Ranking 4 shapes of H₈⁷⁺

Shape I: Sites 1–8 are fixed in the xy plane at (0,0), (0,1), (1,1), (1,2), (2,1), (2,2), (3,2) and (3,3), in units of 1.1.
Shape II: Sites 1–8 are fixed in the xy plane at (0,2), (1,2), (2,0), (2,1), (2,2), (2,3), (3,2) and (4,2), in units of 1.1.
Shape III: Sites 1–8 are fixed in the xy plane at (0,0), (0,1), (1,0), (1,1), (2,0), (2,1), (3,0) and (3,1), in units of 1.1.
Shape IV: Sites 1–8 are fixed in the xy plane at (0,1), (1,0), (1,1), (2,1), (3,1), (4,0), (4,1) and (5,1), in units of 1.1.
Each site holds a proton. An electron in ℝ³ has H = −½Δ − Σ Zᵢ/rᵢ in atomic units, Zᵢ being the 8 charges and rᵢ its distances to them. How do I, II, III and IV rank by the ground energy E, and by E + U with the nuclear repulsion U?

Bounds are rounded outwards (lower ones down, upper ones up). Differences and the percentage come from the printed bounds.

First, each one's point group, its repulsion, and the upper bound from an atomic orbital exp(−Zᵢrᵢ) on the best site:
I (C₂h): U = 8/1.1 + 6/√2.42 + 2/2.2 + 6/√6.05 + 2/√9.68 + 1/√12.1 + 2/√15.73 + 1/√21.78 is in [16.1269, 16.1270]. Site 3 feels the potential 3/1.1 + 2/1.56 + 1/2.46 + 1/3.11 ≈ 4.74, and gives E ≤ −4.44.
II (C₂v): U = 7/1.1 + 4/√2.42 + 5/2.2 + 6/√6.05 + 2/√9.68 + 3/3.3 + 1/4.4 is in [15.4261, 15.4262]. Site 5 feels the potential 4/1.1 + 3/2.2 ≈ 5.00, and gives E ≤ −4.60.
III (D₂h): U = 10/1.1 + 6/√2.42 + 4/2.2 + 4/√6.05 + 2/3.3 + 2/√12.1 is in [17.5732, 17.5733]. Site 3 feels the potential 3/1.1 + 2/1.56 + 1/2.2 + 1/2.46 ≈ 4.87, and gives E ≤ −4.56.
IV (C₂v): U = 7/1.1 + 4/√2.42 + 4/2.2 + 2/√6.05 + 4/3.3 + 2/√12.1 + 2/4.4 + 2/√20.57 + 1/5.5 is in [14.4306, 14.4307]. Site 4 feels the potential 2/1.1 + 1/1.56 + 2/2.2 + 1/2.46 + 1/3.3 ≈ 4.08, and gives E ≤ −4.03.

By Lieb's monotonicity theorem, E can't fall if none of the 28 distances shrinks.
E(III) ≤ E(I): sending III's sites 1–8 to I's 1, 2, 4, 3, 6, 5, 7, 8 stretches R₁₃ from 1.1 to 2.46, R₁₅ from 2.2 to 3.11, R₁₇ from 3.3 to 3.97, R₁₈ from 3.48 to 4.67, R₂₈ from 3.3 to 3.97, R₄₈ from 2.2 to 3.11 and 1 more.

Write E = −k²/2. Relative to −½Δ + k²/2, each k/rᵢ has the eigenvalue 1/n on the nth shell of Sturmians (hydrogen orbitals with exponent k) about its site. Raising these to 1/(N+1) past shell N can only strengthen the attraction, and dropping them only weaken it, so finite matrices enclose E (Birman–Schwinger). The table has these enclosures, and how many of the 6 pairs they order.
N | I | II | III | IV | by E | by E+U | time
2 | [−6.53, −3.37] | [−6.44, −3.22] | [−6.65, −3.64] | [−6.31, −2.83] | 0 | 0 | 0.2 s
4 | [−5.43, −4.74] | [−5.33, −4.70] | [−5.69, −5.18] | [−4.88, −3.94] | 1 | 4 | 0.2 s
6 | [−5.32, −5.20] | [−5.239, −5.154] | [−5.620, −5.551] | [−4.66, −4.42] | 5 | 6 | 0.4 s
8 | [−5.301, −5.272] | [−5.228, −5.203] | [−5.611, −5.590] | [−4.623, −4.556] | 6 | 6 | 0.9 s
11 | [−5.2957, −5.2864] | [−5.2227, −5.2143] | [−5.6066, −5.5995] | [−4.613, −4.595] | 6 | 6 | 4.7 s

With the best bounds above, the differences in E are I − III in [0.303, 0.321], II − I in [0.063, 0.082] and IV − II in [0.601, 0.628]. So III < I < II < IV. The widest enclosure is 1.8% of the least difference between III and IV, 0.9865. The single orbitals wrongly put II below I and II below III. The differences in E + U are II − IV in [0.367, 0.395], I − II in [0.619, 0.638] and III − I in [1.126, 1.143]. So IV < II < I < III.